Interstitial ordering on the simple cubic lattice, with V₁, V₂, V₃, W₁ and W₂

The infinite simple cubic lattice consists of the integer points (x, y, z), with metric R² = x² + y² + z². Each site has an occupation n = 0 or 1, and H = Σ V nᵢnⱼ + Σ W nᵢnⱼnₖ, counting each pair once, with couplings labelled by symmetry class. The particles model guest atoms in the tetrahedral holes of an fcc metal, ignoring any lower symmetry of the host. W₁ acts on every image of the right triangle (0,0,0), (1,0,0), (0,1,0) (12 per site). W₂ acts on every image of the straight row (0,0,0), (1,0,0), (2,0,0) (3 per site).

class | R² | example | pairs per site
1 | 1 | (0,0,0) to (1,0,0) | 3
2 | 2 | (0,0,0) to (1,1,0) | 6
3 | 3 | (0,0,0) to (1,1,1) | 4

Bound the least energy per site E₀ at each filling θ from 0 to 1, for (V₁, V₂, V₃, W₁, W₂) = (12, 4, 2, 1, −1) and (6, 2, 2, −1, −1).

With spatial averages θ = ⟨n⟩, P = ⟨nᵢnⱼ⟩ and T = ⟨nᵢnⱼnₖ⟩, the energy per site is E = 3V₁P₁ + 6V₂P₂ + 4V₃P₃ + 12W₁T₁ + 3W₂T₂. An inequality that holds in every state of a small cluster can be averaged over all the cluster's symmetry images. That makes it a linear constraint on these moments in any configuration, periodic or not. Below, a, b, c, … are the values on a cluster's sites, in order, and brackets give the classes of their pairs. Coexisting domains of two structures attain the chord between their points (θ, E). Kanamori's method proves a chord to be E₀ by writing E minus the chord as a sum of nonnegative terms.

For (12, 4, 2, 1, −1), E = 36P₁ + 24P₂ + 8P₃ + 12T₁ − 3T₂. A search of periodic cells suggests these structures, with moments (θ, P₁, P₂, P₃, T₁, T₂):
I: the empty lattice; (0, 0, 0, 0, 0, 0); E = 0
II: particles only at (0,0,0), with periods (2,0,0), (0,2,0), (0,0,2) (8-site cell); (1/8, 0, 0, 0, 0, 0); E = 0
III: particles only at (0,0,0), with periods (1,1,1), (1,−1,1), (−1,1,1) (4-site cell); (1/4, 0, 0, 1/4, 0, 0); E = 2
IV: particles only at (0,0,0), (1,1,0), (1,0,1), with periods (2,0,0), (0,2,0), (0,0,2) (8-site cell); (3/8, 0, 1/4, 0, 0, 0); E = 6
V: particles only where x + y + z ≡ 0 mod 2 (2-site cell); (1/2, 0, 1/2, 0, 0, 0); E = 12
VI: vacancies only at (0,0,0), (1,1,0), (1,0,1), with periods (2,0,0), (0,2,0), (0,0,2) (8-site cell); (5/8, 1/4, 1/2, 1/4, 1/8, 1/4); E = 95/4
VII: vacancies only at (0,0,0), with periods (1,1,1), (1,−1,1), (−1,1,1) (4-site cell); (3/4, 1/2, 1/2, 3/4, 1/4, 1/2); E = 75/2
VIII: vacancies only at (0,0,0), with periods (2,0,0), (0,2,0), (0,0,2) (8-site cell); (7/8, 3/4, 3/4, 3/4, 5/8, 3/4); E = 225/4
IX: the full lattice; (1, 1, 1, 1, 1, 1); E = 77

On the straight row a (0,0,0), b (1,0,0), c (2,0,0) [ab, bc in class 1; abc in T₂], ⟨ab(1−c) + bc(1−a)⟩ = 2P₁ − 2T₂, so L₁ = P₁ − T₂ ≥ 0.
Chord I–II is exact, as E = 3L₁ + 33P₁ + 24P₂ + 8P₃ + 12T₁ ≥ 0.
On the cube a (0,0,0), b (1,0,0), c (0,1,0), d (1,1,0), e (0,0,1), f (1,0,1), g (0,1,1), k (1,1,1) [ab, ac, ae, bd, bf, cd, cg, dk, ef, eg, fk, gk in class 1; ad, af, ag, bc, be, bk, ce, ck, df, dg, ek, fg in 2; ak, bg, cf, de in 3], the integer N = a+b+c+d+e+f+g+k has ⟨N⟩ = 8θ and ⟨N²⟩ = 8θ + 24P₁ + 24P₂ + 8P₃, so (N−1)(N−2) ≥ 0 gives L₂ = 1 − 8θ + 12P₁ + 12P₂ + 4P₃ ≥ 0.
Chord II–III is exact, as E − (16θ − 2) = 3L₁ + 2L₂ + 9P₁ + 12T₁ ≥ 0.
On the sites of L₂, N = a+b+c+d+e+f+g+k has ⟨N⟩ = 8θ and ⟨N²⟩ = 8θ + 24P₁ + 24P₂ + 8P₃, so (N−2)(N−3) ≥ 0 gives L₃ = 3 − 16θ + 12P₁ + 12P₂ + 4P₃ ≥ 0.
Chord III–IV is exact, as E − (32θ − 6) = 3L₁ + 2L₃ + 9P₁ + 12T₁ ≥ 0.
On the square a (0,0,0), b (1,0,0), c (0,1,0), d (1,1,0) [ab, ac, bd, cd in 1; ad, bc in 2], N = a+b+c+d has ⟨N⟩ = 4θ and ⟨N²⟩ = 4θ + 8P₁ + 4P₂, so (N−1)(N−2) ≥ 0 gives L₄ = 1 − 4θ + 4P₁ + 2P₂ ≥ 0.
On the octahedron a (0,0,0), b (0,1,0), c (1,1,0), d (0,0,1), e (1,0,1), f (1,1,1) [ab, ad, bc, cf, de, ef in 1; ac, ae, bd, bf, ce, df in 2; af, be, cd in 3], N = a+b+c+d+e+f has ⟨N⟩ = 6θ and ⟨N²⟩ = 6θ + 12P₁ + 12P₂ + 6P₃, so (N−2)(N−3) ≥ 0 gives L₅ = 1 − 4θ + 2P₁ + 2P₂ + P₃ ≥ 0.
Chord IV–V is exact, as E − (48θ − 12) = 3L₁ + 4L₄ + 8L₅ + P₁ + 12T₁ ≥ 0.
On (0,0,0), (1,1,1) [in class 3], L₆ = ⟨(1−a)(1−b)⟩ = 1 − 2θ + P₃ ≥ 0.
On (0,0,0), (1,0,0), (0,1,0) [ab, ac in 1; bc in 2; abc in T₁], L₇ = ⟨(1−a)(1−b)(1−c)⟩ = 1 − 3θ + 2P₁ + P₂ − T₁ ≥ 0.
On the square a (0,0,0), b (1,0,0), c (0,1,0), d (1,1,0), add these lines, whose means follow the arrows:
  a + b + c + d → 4θ
  −2(ab + ac + bd + cd) → −8P₁
  −2(ad + bc) → −4P₂
  3(abc + abd + acd + bcd) → 12T₁
Over 2⁴ states the least sum is 0, so L₈ = θ − 2P₁ − P₂ + 3T₁ ≥ 0.
On the sites of L₅, N = a+b+c+d+e+f has ⟨N⟩ = 6θ and ⟨N²⟩ = 6θ + 12P₁ + 12P₂ + 6P₃, so (N−3)(N−4) ≥ 0 gives L₉ = 2 − 6θ + 2P₁ + 2P₂ + P₃ ≥ 0.
Chord V–VI is exact, as E − (94θ − 35) = 3L₁ + (1/2)L₆ + (39/2)L₇ + (21/2)L₈ + (15/2)L₉ ≥ 0.
On the sites of L₇, ⟨b(1−a)(1−c) + c(1−a)(1−b)⟩ = 2θ − 2P₁ − 2P₂ + 2T₁, so L₁₀ = θ − P₁ − P₂ + T₁ ≥ 0.
On the sites of L₂, N = a+b+c+d+e+f+g+k has ⟨N⟩ = 8θ and ⟨N²⟩ = 8θ + 24P₁ + 24P₂ + 8P₃, so (N−5)(N−6) ≥ 0 gives L₁₁ = 15 − 40θ + 12P₁ + 12P₂ + 4P₃ ≥ 0.
Chord VI–VII is exact, as E − (110θ − 45) = 3L₁ + 15L₇ + 6L₈ + 9L₁₀ + 2L₁₁ ≥ 0.
On (0,0,0), (1,1,0) [in class 2], L₁₂ = ⟨(1−a)(1−b)⟩ = 1 − 2θ + P₂ ≥ 0.
On the sites of L₂, N = a+b+c+d+e+f+g+k has ⟨N⟩ = 8θ and ⟨N²⟩ = 8θ + 24P₁ + 24P₂ + 8P₃, so (N−6)(N−7) ≥ 0 gives L₁₃ = 21 − 48θ + 12P₁ + 12P₂ + 4P₃ ≥ 0.
Chord VII–VIII is exact, as E − (150θ − 75) = 3L₁ + 21L₇ + 33L₁₀ + 12L₁₂ + 2L₁₃ ≥ 0.
Chord VIII–IX is exact, as E − (166θ − 89) = 3L₁ + 8L₆ + 45L₇ + 57L₁₀ + 36L₁₂ ≥ 0.

So at chemical potential μ the ground state has θ = 1/8 for 0 < μ < 16, θ = 1/4 for 16 < μ < 32, θ = 3/8 for 32 < μ < 48, θ = 1/2 for 48 < μ < 94, θ = 5/8 for 94 < μ < 110, θ = 3/4 for 110 < μ < 150 and θ = 7/8 for 150 < μ < 166. A linear program at fixed θ also bounds E₀, starting from the range that the one-site moment leaves each term alone (Fréchet's inequalities). The table gives its bound at the θ of II, III, IV, V, VI, VII and VIII as larger clusters are admitted, and the worst gap there, relative to the 49/8 by which V beats a random arrangement with the same θ, which has E = 145/8.

θ | 1/8 | 1/4 | 3/8 | 1/2 | 5/8 | 3/4 | 7/8 | gap
each term alone (Fréchet) | −3/8 | −3/4 | −9/8 | −3/2 | 121/8 | 139/4 | 447/8 | 220%
plus L on ≤ 3 sites | 0 | 0 | 33/16 | 33/4 | 293/16 | 71/2 | 225/4 | 89%
plus L on ≤ 4 sites | 0 | 0 | 33/8 | 33/4 | 175/8 | 71/2 | 225/4 | 61%
plus L on ≤ 6 sites | 0 | 0 | 6 | 12 | 95/4 | 71/2 | 225/4 | 33%
plus L on ≤ 8 sites | 0 | 2 | 6 | 12 | 95/4 | 75/2 | 225/4 | 0

For (6, 2, 2, −1, −1), E = 18P₁ + 12P₂ + 8P₃ − 12T₁ − 3T₂. The candidates are:
I: θ = 0, E = 0
II: θ = 1/8, E = 0
X: particles only where 2x + 2y + z ≡ 0 mod 4 (4-site cell); (1/4, 0, 1/12, 0, 0, 0); E = 1
XI: particles only where z ≡ 0 mod 2 (2-site cell); (1/2, 1/3, 1/6, 0, 1/6, 1/3); E = 5
XII: vacancies only at (0,0,0), (1,0,0), (0,0,1), with periods (2,0,0), (0,2,0), (0,0,2) (8-site cell); (5/8, 5/12, 1/3, 1/4, 1/4, 5/12); E = 37/4
XIII: vacancies only at (0,0,0), with periods (1,0,0), (0,2,0), (0,0,2) (4-site cell); (3/4, 7/12, 1/2, 1/2, 5/12, 7/12); E = 55/4
IX: θ = 1, E = 23

On (0,0,0), (1,0,0), (0,1,0) [ab, ac in class 1; abc in T₁], ⟨ab(1−c) + ac(1−b)⟩ = 2P₁ − 2T₁, so L₁₄ = P₁ − T₁ ≥ 0.
Chord I–II is exact, as E = 3L₁ + 12L₁₄ + 3P₁ + 12P₂ + 8P₃ ≥ 0.
On the cube a (0,0,0), b (1,0,0), c (0,1,0), d (1,1,0), e (0,0,1), f (1,0,1), g (0,1,1), k (1,1,1), add:
  −4(a + b + c + d + e + f + g + k) → −32θ
  4(ab + ac + ae + bd + bf + cd + cg + dk + ef + eg + fk + gk) → 48P₁
  4(ad + af + ag + bc + be + bk + ce + ck + df + dg + ek + fg) → 48P₂
  4(ak + bg + cf + de) → 16P₃
  −3(abc + abd + abe + abf + acd + ace + acg + aef + aeg + bcd + bdf + bdk + bef + bfk + cdg + cdk + ceg + cgk + dfk + dgk + efg + efk + egk + fgk) → −72T₁
Over 2⁸ states the least sum is −4, so L₁₅ = 1 − 8θ + 12P₁ + 12P₂ + 4P₃ − 18T₁ ≥ 0.
Chord II–X is exact, as E − (8θ − 1) = 3L₁ + L₁₅ + 3P₁ + 4P₃ + 6T₁ ≥ 0.
On the sites of L₁₅, add:
  −8(a + b + c + d + e + f + g + k) → −64θ
  5(ab + ac + ae + bd + bf + cd + cg + dk + ef + eg + fk + gk) → 60P₁
  4(ad + af + ag + bc + be + bk + ce + ck + df + dg + ek + fg) → 48P₂
  4(ak + bg + cf + de) → 16P₃
  −2(abc + abd + abe + abf + acd + ace + acg + aef + aeg + bcd + bdf + bdk + bef + bfk + cdg + cdk + ceg + cgk + dfk + dgk + efg + efk + egk + fgk) → −48T₁
Over 2⁸ states the least sum is −12, so L₁₆ = 3 − 16θ + 15P₁ + 12P₂ + 4P₃ − 12T₁ ≥ 0.
Chord X–XI is exact, as E − (16θ − 3) = 3L₁ + L₁₆ + 4P₃ ≥ 0.
On the regular tetrahedron a (0,0,0), b (1,1,0), c (1,0,1), d (0,1,1) [all pairs in class 2], N = a+b+c+d has ⟨N⟩ = 4θ and ⟨N²⟩ = 4θ + 12P₂, so (N−2)(N−3) ≥ 0 gives L₁₇ = 3 − 8θ + 6P₂ ≥ 0.
On a (0,0,0), b (1,0,0), c (0,1,0), d (1,1,0), e (0,0,1), f (1,0,1), add:
  −2(a + b) − 4(c + d + e + f) → −20θ
  2(ab + ac + ae + bd + bf + cd + ef) → 14P₁
  2(ce + df) + ad + af + bc + be → 8P₂
  2(cf + de) → 4P₃
  −(abc + abd + abe + abf + acd + aef + bcd + bef) − 2(ace + bdf) → −12T₁
Over 2⁶ states the least sum is −6, so L₁₈ = 3 − 10θ + 7P₁ + 4P₂ + 2P₃ − 6T₁ ≥ 0.
Chord XI–XII is exact, as E − (34θ − 12) = 3L₁ + (7/2)L₆ + (1/2)L₉ + (1/2)L₁₇ + 2L₁₈ ≥ 0.
On the tetrahedron a (0,0,0), b (1,0,0), c (0,1,0), d (0,0,1) [ab, ac, ad in 1; bc, bd, cd in 2; abc, abd, acd in T₁], L₁₉ = ⟨bcd(1−a) + (1−a)(1−b)(1−c)(1−d)⟩ = 1 − 4θ + 3P₁ + 3P₂ − 3T₁ ≥ 0.
On a (0,0,0), b (1,0,0), c (0,1,0), d (1,1,0), e (0,0,1), add:
  −2(a + b + c + d + e) → −10θ
  2(ab + ac) + ae + bd + cd → 7P₁
  ad + bc + be + ce → 4P₂
  de → P₃
  −(abc + abd + abe + acd + ace) → −5T₁
Over 2⁵ states the least sum is −3, so L₂₀ = 3 − 10θ + 7P₁ + 4P₂ + P₃ − 5T₁ ≥ 0.
Chord XII–XIII is exact, as E − (36θ − 53/4) = 3L₁ + (20/3)L₆ + (1/12)L₁₁ + (7/3)L₁₉ + L₂₀ ≥ 0.
Chord XIII–IX is exact, as E − (37θ − 14) = 3L₁ + 8L₆ + 3L₇ + 3L₁₉ ≥ 0.
So θ = 1/8 for 0 < μ < 8, θ = 1/4 for 8 < μ < 16, θ = 1/2 for 16 < μ < 34, θ = 5/8 for 34 < μ < 36 and θ = 3/4 for 36 < μ < 37. At θ = 1/2 the linear program's bound, with Fréchet's inequalities always kept, drops from 5 to 9/2 without L₁. No other single L matters there.

The searches whose results were kept took 2 s.